A ladder of bounds on the lowest ¹A₁′, ³E₁′ and ¹E₁′ levels of two electrons on five charges 1/2 (regular pentagon, R = 3 bohr)

Two electrons move in the continuum around fixed point charges: X(1), X(2), X(3), X(4) and X(5) go round a regular pentagon of side R, where R = 3. In atomic units Ĥ = h₁ + h₂ + 1/r₁₂, with h = −∇²/2 − (1/2)/r_X(1) − (1/2)/r_X(2) − (1/2)/r_X(3) − (1/2)/r_X(4) − (1/2)/r_X(5). Energies omit the Coulomb energy among the centres, 5·(1/4)/3 + 5·(1/4)/4.854 ≈ 0.674. The point group is D5h, with X(1) at (2.55, 0, 0) and the others placed by symmetry. In each of the sectors ¹A₁′ (totally symmetric), ³E₁′ (transforming like x) and ¹E₁′, the levels are E₀ ≤ E₁ ≤ …, with each multiplet counted once. Enclose E₀.

Bounds are rounded outwards (lower ones and ρ down, upper ones up). Percentage gaps come from the printed numbers.

The simplest bound unites the centres. With the hydrogen-like g_A = −∇²/2 − 2.5/r_A, h = (1/5)g_X(1) + (1/5)g_X(2) + (1/5)g_X(3) + (1/5)g_X(4) + (1/5)g_X(5), so dropping the repulsion and filling each g's shells gives at least −6.25 for singlets (1s²) and −3.90625 for triplets (1s 2s). The states of h below −0.157 are counted by the eigenvalues above 1 of its Birman–Schwinger kernel. Expanding that in 1425 Sturmians, with a bound on the rest, shows that eigenvalue number 29 is at most 0.959, so there are only 28: 5×a₁′ + 4×e₁′ + 3×a₂″ + 3×e₂′ + 2×e₁″ + e₂″. Gaussian orbitals |i⟩ approximate those, and 2×e₂′ + 2×a₁′ + e₁″ + e₁′ more allow for correlation. Bounds on their residuals prove h ≥ Σ eᵢ|i⟩⟨i| − 0.157(1 − P), where P projects on all 38. These are the main ones used below, with their radius about the centre of charge and their e:

orbital | √⟨r²⟩ | e
1a₁′ | 2.68 | −0.7591
1e₁′ | 3.34 | −0.5880
1e₂′ | 4.29 | −0.3862
2a₁′ | 5.4 | −0.3586
3a₁′ | 5.4 | −0.2977
2e₁′ | 7.0 | −0.2763

¹A₁′ has 7·8/2 (a₁′⊗a₁′) + 5·6/2 (e₁′⊗e₁′) + 3·4/2 (a₂″⊗a₂″) + 5·6/2 (e₂′⊗e₂′) + 3·4/2 (e₁″⊗e₁″) + 1·2/2 (e₂″⊗e₂″) = 71 configurations. ³E₁′ has 7·5 (a₁′⊗e₁′) + 5·5 (e₁′⊗e₂′) + 3·3 (a₂″⊗e₁″) + 5·4/2 (e₂′⊗e₂′) + 3·1 (e₁″⊗e₂″) = 82 configurations. ¹E₁′ has 7·5 (a₁′⊗e₁′) + 5·5 (e₁′⊗e₂′) + 3·3 (a₂″⊗e₁″) + 5·6/2 (e₂′⊗e₂′) + 3·1 (e₁″⊗e₂″) + 1·2/2 (e₂″⊗e₂″) = 88 configurations. Without repulsion a configuration has its bare energy, the sum of its e. A state with an electron outside P is only known to lie above −0.7591 − 0.157 = −0.9161, a ceiling on every bound from these orbitals. Bazley's projection restores part of the repulsion: by Cauchy–Schwarz, 1/r₁₂ is at least the operator that is (Q r₁₂ Q)⁻¹ on a set Q of configurations and 0 elsewhere, so that replacement lowers every level.

Alone in Q, a configuration is lifted by 1/⟨r₁₂⟩, which is less than its true ⟨1/r₁₂⟩, while the others stay at their bare energies. The lowest few are:

sector | configuration | bare | ⟨r₁₂⟩ | bare + 1/⟨r₁₂⟩ | ⟨1/r₁₂⟩
¹A₁′ | (1a₁′)² | −0.7591 − 0.7591 = −1.5182 | 3.482 | −1.23 | 0.368
¹A₁′ | (1e₁′)² | −0.5880 − 0.5880 = −1.1760 | 4.213 | −0.94 | 0.346
¹A₁′ | 1a₁′ 2a₁′ | −0.7591 − 0.3586 = −1.1177 | 5.422 | −0.93 | 0.263
¹A₁′ | 1a₁′ 3a₁′ | −0.7591 − 0.2977 = −1.0568 | 5.658 | −0.88 | 0.218
³E₁′ | 1a₁′ 1e₁′ | −0.7591 − 0.5880 = −1.3471 | 4.658 | −1.13 | 0.243
³E₁′ | 1a₁′ 2e₁′ | −0.7591 − 0.2763 = −1.0354 | 7.026 | −0.89 | 0.168
³E₁′ | 1e₁′ 1e₂′ | −0.5880 − 0.3862 = −0.9742 | 5.046 | −0.78 | 0.238
³E₁′ | 1e₁′ 2a₁′ | −0.5880 − 0.3586 = −0.9466 | 6.067 | −0.78 | 0.205
¹E₁′ | 1a₁′ 1e₁′ | −0.7591 − 0.5880 = −1.3471 | 3.240 | −1.04 | 0.403
¹E₁′ | 1a₁′ 2e₁′ | −0.7591 − 0.2763 = −1.0354 | 6.985 | −0.89 | 0.188
¹E₁′ | 1e₁′ 1e₂′ | −0.5880 − 0.3862 = −0.9742 | 4.957 | −0.77 | 0.285
¹E₁′ | 1e₁′ 2a₁′ | −0.5880 − 0.3586 = −0.9466 | 5.569 | −0.77 | 0.234

With Q made of all configurations of the lowest orbitals (23 s in all), each sector's first two levels are bounded as follows:

orbitals | size of Q in ¹A₁′ | E₀ ≥ | E₁ ≥ | size of Q in ³E₁′ | E₀ ≥ | E₁ ≥ | size of Q in ¹E₁′ | E₀ ≥ | E₁ ≥
1 | 1 | −1.2311 | −1.1760 | 0 | −1.3471 | −1.0354 | 0 | −1.3471 | −1.0354
3 | 2 | −1.2275 | −1.1177 | 1 | −1.1325 | −1.0354 | 1 | −1.0385 | −1.0354
4 | 3 | −1.2264 | −1.1177 | 1 | −1.1325 | −1.0354 | 1 | −1.0385 | −1.0354
6 | 4 | −1.2262 | −1.1177 | 2 | −1.1304 | −1.0354 | 3 | −1.0354 | −1.0347
9 | 7 | −1.2220 | −1.0568 | 4 | −1.1269 | −1.0354 | 5 | −1.0354 | −1.0336
13 | 14 | −1.2213 | −0.9626 | 10 | −1.1256 | −0.9463 | 11 | −1.0331 | −0.9463
20 | 24 | −1.2204 | −0.9341 | 20 | −1.1248 | −0.9463 | 24 | −1.0325 | −0.9463
28 | 41 | −1.2202 | −0.9224 | 43 | −1.1244 | ceiling | 47 | −1.0317 | ceiling
33 | 56 | −1.2181 | −0.9210 | 62 | −1.1231 | ceiling | 68 | −1.0306 | ceiling
38 | 71 | −1.2174 | −0.9203 | 82 | −1.1217 | ceiling | 88 | −1.0277 | ceiling

For a normalized ψ of K symmetrized correlated Gaussians, λ = ⟨Ĥ⟩ is an upper bound and r = (Ĥ − λ)ψ is the residual. If λ < ρ ≤ E₁, then (Ĥ − E₀)(Ĥ − ρ) ≥ 0, which gives Temple's E₀ ≥ λ − ‖r‖²/(ρ − λ). Even with half its kinetic energy, h is certified to stay above −0.91. So with T the electrons' kinetic energy and any s > 0, Ĥ + c ≥ (T + s)/2 for c = 1.82 + s/2. Dividing the product by Ĥ + c discounts the residual's short wavelengths, and gives the weighted bound E₀ ≥ λ − μ(ρ + c)/(ρ − λ) for a certified μ ≥ 2⟨r|(T + s)⁻¹|r⟩. Both norms are rounded up far enough to cover the rounding of λ.

¹A₁′ has ρ = −0.921, s = 0.5 and c = 2.07:

K | λ | ‖r‖² | μ | Temple's bound | weighted bound | seconds
1 | −1.189 | 0.0960 | 0.0520 | −1.548 | −1.412 | 0.09
2 | −1.2035 | 0.0758 | 0.0254 | −1.472 | −1.3069 | 0.2
4 | −1.2112 | 0.0403 | 0.00536 | −1.351 | −1.2325 | 0.5
8 | −1.21317 | 0.0239 | 0.00139 | −1.2950 | −1.21864 | 1.1
16 | −1.213692 | 0.0108 | 0.000216 | −1.2506 | −1.214540 | 3.0
32 | −1.213761 | 0.00428 | 2.86×10⁻⁵ | −1.2284 | −1.213874 | 10
64 | −1.21377144 | 0.00182 | 2.43×10⁻⁶ | −1.21999 | −1.21378098 | 37

In the last row ρ − λ = 0.29277144, so the weighted bound subtracts 2.43×10⁻⁶·1.149/0.29277144 ≤ 0.00000954.

³E₁′ has ρ = −0.917, s = 0.5 and c = 2.07:

K | λ | ‖r‖² | μ | Temple's bound | weighted bound | seconds
2 | −1.107 | 0.0654 | 0.0223 | −1.452 | −1.243 | 0.2
4 | −1.1174 | 0.0412 | 0.00606 | −1.323 | −1.1523 | 0.6
8 | −1.1192 | 0.0259 | 0.00227 | −1.248 | −1.1322 | 1.3
16 | −1.12011 | 0.0130 | 0.000465 | −1.1842 | −1.12275 | 3.3
32 | −1.120284 | 0.00625 | 6.94×10⁻⁵ | −1.1511 | −1.120678 | 10
64 | −1.1203091 | 0.00219 | 9.56×10⁻⁶ | −1.1311 | −1.1203634 | 35
128 | −1.12031221 | 0.000975 | 1.24×10⁻⁶ | −1.12511 | −1.12031925 | 120

In the last row ρ − λ = 0.20331221, so the weighted bound subtracts 1.24×10⁻⁶·1.153/0.20331221 ≤ 0.00000704.

¹E₁′ has ρ = −0.917, s = 0.5 and c = 2.07:

K | λ | ‖r‖² | μ | Temple's bound | weighted bound | seconds
2 | −0.998 | 0.0810 | 0.0444 | −2.00 | −1.631 | 0.2
4 | −1.013 | 0.0597 | 0.0171 | −1.635 | −1.219 | 0.6
8 | −1.0198 | 0.0322 | 0.00522 | −1.334 | −1.0784 | 1.2
16 | −1.0219 | 0.0182 | 0.00112 | −1.196 | −1.0343 | 3.5
32 | −1.02242 | 0.00907 | 0.000220 | −1.1085 | −1.02483 | 8.7
64 | −1.022505 | 0.00360 | 2.64×10⁻⁵ | −1.0567 | −1.022794 | 29
128 | −1.0225148 | 0.00199 | 3.45×10⁻⁶ | −1.0414 | −1.0225525 | 110

In the last row ρ − λ = 0.1055148, so the weighted bound subtracts 3.45×10⁻⁶·1.153/0.1055148 ≤ 0.0000377.

Here are the lower bounds together. In brackets is each one's gap to the best upper bound, relative to the ionization energy (the ion's ground energy, from a separate trial function, less this level's upper bound: −0.759 + 1.213 = 0.454 for ¹A₁′, −0.759 + 1.120 = 0.361 for ³E₁′, −0.759 + 1.022 = 0.263 for ¹E₁′).

method | ¹A₁′ | ³E₁′ | ¹E₁′
united centres | −6.25 (1109%) | −3.907 (772%) | −6.25 (1988%)
bare | −1.5182 (67%) | −1.3471 (63%) | −1.3471 (123%)
Bazley, one configuration | −1.2311 (3.8%) | −1.1325 (3.4%) | −1.0385 (6.1%)
Bazley, 38 orbitals | −1.2174 (0.80%) | −1.1217 (0.38%) | −1.0277 (2.0%)
Temple | −1.21999 (1.4%) | −1.12511 (1.3%) | −1.0414 (7.2%)
weighted | −1.21378098 (0.0021%) | −1.12031925 (0.0020%) | −1.0225525 (0.014%)
E₀ ∈ | [−1.21378098, −1.21377144] | [−1.12031925, −1.12031221] | [−1.0225525, −1.0225148]

³E₁′ − ¹A₁′ is in [0.09345219, 0.09346877], and the first row whose bound on ³E₁′ proves that order is "Bazley, one configuration". ¹E₁′ − ¹A₁′ is in [0.19121894, 0.19126618], and the first row whose bound on ¹E₁′ proves that order is "Bazley, one configuration". Adding at most 0.675 for the centres puts ¹A₁′ below −0.538, at least 0.288 below separated centres with one 1s electron on a charge 1/2 and one 1s electron on another charge 1/2 (−1/8 − 1/8 = −0.25), which is not the only way to break up. Adding at most 0.675 for the centres puts ³E₁′ below −0.445, at least 0.195 below separated centres with one 1s electron on a charge 1/2 and one 1s electron on another charge 1/2. The lowest triplet is ³E₁′, as the same methods give ³A₂″ ≥ −0.9798, ³A₂′ ≥ −0.9414, ³A₁′ ≥ −0.9393 and at least −0.9309 in every other sector. The last trial functions have these means, which are not bounds (Σ runs over the electrons, and equivalent centres are averaged):

state | kinetic energy | r₁₂ | 1/r₁₂ | Σ1/r_X(1)
¹A₁′ | 0.353 | 4.55 | 0.258 | 0.730
³E₁′ | 0.451 | 5.25 | 0.212 | 0.713
¹E₁′ | 0.405 | 4.64 | 0.262 | 0.676